Lowest level of a polyomino of 13 squares with hard, free and attractive walls

· · A B · · ·
C D E F G H I
· J K L · M ·

In the union of these 13 unit squares, a particle has the energy ∫|∇ψ|² + ∮αψ², so that ∂ψ/∂n + αψ = 0 on the boundary. Here α = −0.5 along the top of AB; α = 0 (free, or Neumann) along the left of A and the top of GHI; and α = ∞ (hard, ψ = 0) on every other wall. Bound the lowest eigenvalue λ, in the continuum, and decide its sign. Also bound s = ∫ψ² over the wall with α = −0.5, for the normalized ground state.

Bounds are rounded outwards (lower ones down, upper ones up). Gaps and the bounds on s come from the printed numbers.

Along a straight run of squares, the energy per unit probability is at least the lowest level of an interval with the same length and end coefficients.

direction | runs | length | α at the ends | level ≥
along x | AB | 2 | 0, ∞ | 0.616
along x | CDEFGHI | 7 | ∞, ∞ | 0.201
along x | JKL | 3 | ∞, ∞ | 1.096
along x | M | 1 | ∞, ∞ | 9.869
along y | AEK, BFL | 3 | −0.5, ∞ | −0.185
along y | C | 1 | ∞, ∞ | 9.869
along y | DJ | 2 | ∞, ∞ | 2.467
along y | G, I | 1 | 0, ∞ | 2.467
along y | HM | 2 | 0, ∞ | 0.616

No square's two runs are cheaper than E's, so slicing gives λ ≥ 0.016.

From above, try a piecewise bilinear ψ with these corner values:

 ·  · 19 13  0  ·  ·  ·
 0  0  0  7  0  0  0  0
 0  0  2  2  0  0  0  0
 ·  0  0  0  0  0  0  ·

Summed over A to M, ∫|∇ψ|² = (1108 + 690 + 0 + 16 + 136 + 184 + 0 + 0 + 0 + 16 + 24 + 16 + 0)/6 = 365 and ∫ψ² = (3934 + 1236 + 0 + 16 + 328 + 268 + 0 + 0 + 0 + 16 + 48 + 16 + 0)/36 = 977/6. The integral of ψ² is 946/3 where α = −0.5. So λ ≤ 1244/977 ≤ 1.274.

Hersch's method gives each shared edge its own number p, and adds p∫ψ² over that edge to the energy on one side and −p∫ψ² on the other, which changes nothing in total. Each square then separates into intervals with these Robin coefficients at their ends (α at walls), and λ is at least the lowest square's level. The table gives each interval's two coefficients and its ground state, with rounded constants and coordinates measured within the square, and adds up the exact levels, each rounded down.

square | x ends: ground state | y ends: ground state | level ≥
A | (0, 0.6): cos(0.705x) | (1.1, −0.5): sin(0.204y + 0.18) | 0.497 + 0.041 = 0.538
B | (−0.6, ∞): sin(1.05(1−x)) | (0.3, −0.5): cosh(0.612y + 0.54) | 1.108 − 0.375 = 0.733
C | (∞, −3): sinh(2.98x) | (∞, ∞): sin(πy) | −8.909 + 9.869 = 0.960
D | (3, −2): sinh(1.98x + 0.80) | (1.3, ∞): sin(2.12(1−y)) | −3.939 + 4.497 = 0.558
E | (2, 0.5): cos(1.34x − 0.98) | (0.9, −1.1): cosh(1.13y + 1.1) | 1.791 − 1.269 = 0.522
F | (−0.5, 1.3): sin(0.344(1−x) + 0.26) | (1.5, −0.3): sin(0.728y + 0.45) | 0.118 + 0.530 = 0.648
G | (−1.3, 1): cosh(1.33(1−x) + 0.98) | (∞, 0): sin(πy/2) | −1.759 + 2.467 = 0.708
H | (−1, 1.5): sinh(0.929(1−x) + 0.72) | (3, 0): cos(1.19(1−y)) | −0.864 + 1.421 = 0.557
I | (−1.5, ∞): sinh(1.29(1−x)) | (∞, 0): sin(πy/2) | −1.659 + 2.467 = 0.808
J | (∞, −0.4): sin(1.26x) | (∞, −1.3): sinh(0.978y) | 1.598 − 0.956 = 0.642
K | (0.4, 0): cos(0.593(1−x)) | (∞, −0.9): sin(0.542y) | 0.351 + 0.294 = 0.645
L | (0, ∞): cos(πx/2) | (∞, −1.5): sinh(1.29y) | 2.467 − 1.659 = 0.808
M | (∞, ∞): sin(πx) | (∞, −3): sinh(2.98y) | 9.869 − 8.909 = 0.960

Hence λ ≥ 0.522, set by E. Subdividing tightens this. Each row below uses the optimal p on its grid for the lower bound, and Rayleigh–Ritz with piecewise biquadratic functions for the upper one. The best trial state's kinetic energy is 1.53. Graded parts grow as 1:3:5:… from both ends.

parts per side | numbers p | functions | lower | upper | gap/kinetic energy | time
1 | 15 | 41 | 0.580 | 0.922 | 22% | 8 ms
2 equal | 82 | 187 | 0.634 | 0.866 | 15% | 20 ms
4 graded | 372 | 791 | 0.704 | 0.812 | 7.1% | 40 ms
8 graded | 1576 | 3247 | 0.743 | 0.792 | 3.2% | 0.1 s
16 graded | 6480 | 13151 | 0.763 | 0.784 | 1.4% | 0.9 s

The attraction is too weak to pull λ below zero, which slicing is the first to prove.

If α = −0.5 is changed to β, the old ground state shows that the new level is at most 0.784 + (β + 0.5)s.

β | lower | upper | hence
−0.75 | 0.340 | 0.365 | s ≤ 1.78
−0.55 | 0.681 | 0.709 | s ≤ 2.06
−0.45 | 0.829 | 0.859 | s ≥ 0.900
−0.25 | 1.083 | 1.117 | s ≥ 1.19

The best biquadratic trial state has s = 1.50.